Moment hierarchy for the spin-2 Heisenberg model on the J₁–J₂ pyrochlore lattice, J = (1, 0.3)

Spins 2 sit on the infinite J₁–J₂ pyrochlore lattice. Its 3D cell has four sites (A1 to A4), and A2(0,0,1) is A2 shifted by (0,0,1) cells. Each cell's 36 bonds form two symmetry classes:
class 1, J₁ = 1: A1–A2, A1–A2(0,0,1), A1–A3, A1–A3(1,0,0), A1–A4, A1–A4(0,1,0), A2–A3(1,0,0), A2–A3(0,0,−1), A2–A4(0,1,0), A2–A4(0,0,−1), A3–A4, A3–A4(−1,1,0) (first neighbours, making a connected net)
class 2, J₂ = 0.3: A1–A2(−1,0,0), A1–A2(0,−1,0), A1–A2(1,0,1), A1–A2(0,1,1), A1–A3(0,1,0), A1–A3(0,0,−1), A1–A3(1,−1,0), A1–A3(1,0,1), A1–A4(1,0,0), A1–A4(0,0,−1), A1–A4(−1,1,0), A1–A4(0,1,1), A2–A3, A2–A3(0,1,0), A2–A3(1,0,−1), A2–A3(1,−1,−1), A2–A4, A2–A4(1,0,0), A2–A4(0,1,−1), A2–A4(−1,1,−1), A3–A4(−1,0,0), A3–A4(0,1,0), A3–A4(−1,0,−1), A3–A4(0,1,1) (second neighbours, making a connected net)
H = Σ J Sᵢ·Sⱼ counts each bond once, with ħ = 1. Bound the ground-state energy per site, e.

Bounds and proved ranges are rounded outwards (lower ends down, upper ends up), and a tiny safety margin can shift even round values. Gaps and percentages come from the printed numbers.

Let c₁, c₂ be the means of ⟨S·S⟩ over each class. Then e = 3c₁ + 1.8 c₂. Adding angular momenta shows 3c₂ ≥ −9 on a triangle (A1, A2(−1,0,0), A3(0,0,−1)) and 4c₁ + 2c₂ ≥ −12 on a tetrahedron (A1, A2, A3, A4). Multiplying by 0.1 and 0.75 and summing gives e ≥ −9.9000.

Any state bounds e from above. These repeat a unit along the given cell vectors, perhaps with commuting or disjoint gates on top, so that interval arithmetic can evaluate them on the infinite lattice.
optimized unit | repeated by | e ≤
four unentangled spins | (1,0,0) (0,1,0) (0,0,1) | −6.4 + 10⁻⁶
four spins with 36 commuting gates exp(−iθSᶻSᶻ), one a bond, in local axes | (1,0,0) (0,1,0) (0,0,1) | −6.8839
two 6-site clusters | (1,0,0) (1,−2,1) (0,1,1) | −6.6811
two 6-site clusters joined by six 2-site gates | (1,0,0) (1,−2,1) (0,1,1) | −6.7810

The matrix ⟨P†Q⟩ over any list of operators is positive semidefinite in every state. A ground state averaged over symmetries keeps its energy, so entries can be equated under translations and 48 point operations, and many vanish or coincide by spin symmetries and time reversal. Optimizing over the remaining entries, or moments, is a semidefinite program, whose dual certificate is verified in interval arithmetic. The list is centred on A1, with 1 included, and reach is the sum of an operator's sites' distances from the centre, in bonds. For example, with A1, A2, A2(−1,0,0) as sites 0 to 2, the matrix's real part, summed over components, includes
P \ Q | S₀ | S₁ | S₂ | iS₀×S₁ | iS₀×S₂
S₀ | 6 | c₁ | c₂ | −c₁ | −c₂
S₁ | c₁ | 6 | ⟨S₁·S₂⟩ | c₁ | 0
S₂ | c₂ | ⟨S₁·S₂⟩ | 6 | 0 | c₂
iS₀×S₁ | −c₁ | c₁ | 0 | 36 − c₁ − ⟨(S₀·S₁)²⟩ | 6⟨S₁·S₂⟩ − Re⟨(S₀·S₁)(S₀·S₂)⟩
iS₀×S₂ | −c₂ | 0 | c₂ | 6⟨S₁·S₂⟩ − Re⟨(S₀·S₁)(S₀·S₂)⟩ | 36 − c₂ − ⟨(S₀·S₂)²⟩

rung | operators added (how many) | moments | e ≥ | relative gap to −6.8839 | uncertified c₁, c₂ | seconds
1 | Sᵢ to reach 1 (19) | 10 | −9.6001 | 39% | −2.00, −2.00 | <0.1
2 | Sᵢ to reach 2 (103) | 56 | −9.6001 | 39% | −2.00, −2.00 | 0.2
3 | Sᵢ·Sⱼ on bonds to reach 3 (276) | 772 | −9.6001 | 39% | −2.00, −2.00 | 2
4 | Sᵢ×Sⱼ on bonds to reach 2 (66) | 948 | −7.4708 | 8.5% | −1.62, −1.45 | 4
5 | rank-2 SᵢSⱼ on bonds to reach 2 (66) | 948 | −7.4708 | 8.5% | −1.62, −1.45 | 4
6 | Sᵢ×Sⱼ on bonds to reach 3 (276); rank-2 SᵢSⱼ on bonds to reach 3 (276) | 2117 | −7.4361 | 8.0% | −1.61, −1.44 | 19
Rank 2 is the symmetric traceless part of the tensor product.

Starting from rung 5's −7.4708, each group of operators is either dropped or extended by one shell, and the extensions' gains were used to choose rung 6:
operators | e ≥ if dropped | next reach (how many) | moments | e ≥ if extended
Sᵢ | −9.5008 | not run | – | –
Sᵢ·Sⱼ on bonds | −8.9199 | not run | – | –
Sᵢ×Sⱼ on bonds | −9.6001 | 3 (276) | 2117 | −7.4362
rank-2 SᵢSⱼ on bonds | −7.4708 | 3 (276) | 2117 | −7.4708
Dropping Sᵢ×Sⱼ on bonds costs most, 2.1293 or 363% of that rung's gap. Of the extensions that were run, that of Sᵢ×Sⱼ on bonds gains most, 0.0346 or 5.9% of that rung's gap.

Rung 6 raises the −9.9000 worked out above to −7.4361, with a separate certificate that isn't printed. So −7.4361 ≤ e ≤ −6.8839, which is 0.4839 to 1.0361 below the unentangled state's −6.4. Minimizing and maximizing a mean under rung 5 and e ≤ −6.8839 bounds it too.
symmetry-averaged mean | rung 6, uncertified | best trial state | proved range
c₁ | −1.615 | −1.515 | −1.750 to −1.184
c₂ | −1.440 | −1.299 | −1.851 to −0.908
S·S on A1–A1(1,0,0) (2 steps) | 4.685 | not run | ≥ 2.792
S·S on A1–A1(1,−1,0) (2 steps) | 4.627 | not run | ≥ 2.226

At other values of J₂, rung 5 and a state with commuting gates, its repeating unit and angles chosen afresh for each row, give these bounds, beside the rung's uncertified means:
J₂ | e ≥ | e ≤ | relative gap | c₁ | c₂ | S·S on A1–A1(1,0,0)
−0.3 | −7.8586 | −7.0251 | 12% | −1.67 | 1.58 | −1.76
−0.1 | −6.0377 | −5.4764 | 10% | −1.73 | 1.40 | −1.33
0.1 | −5.8414 | −5.3973 | 8.2% | −1.71 | −1.19 | 4.17
0.5 | −9.2631 | −8.4879 | 9.1% | −1.54 | −1.55 | 4.64
0.7 | −11.3272 | −10.1531 | 12% | −1.14 | −1.88 | 3.11
1.1 | −16.1754 | −14.7360 | 9.8% | −0.79 | −2.09 | 1.99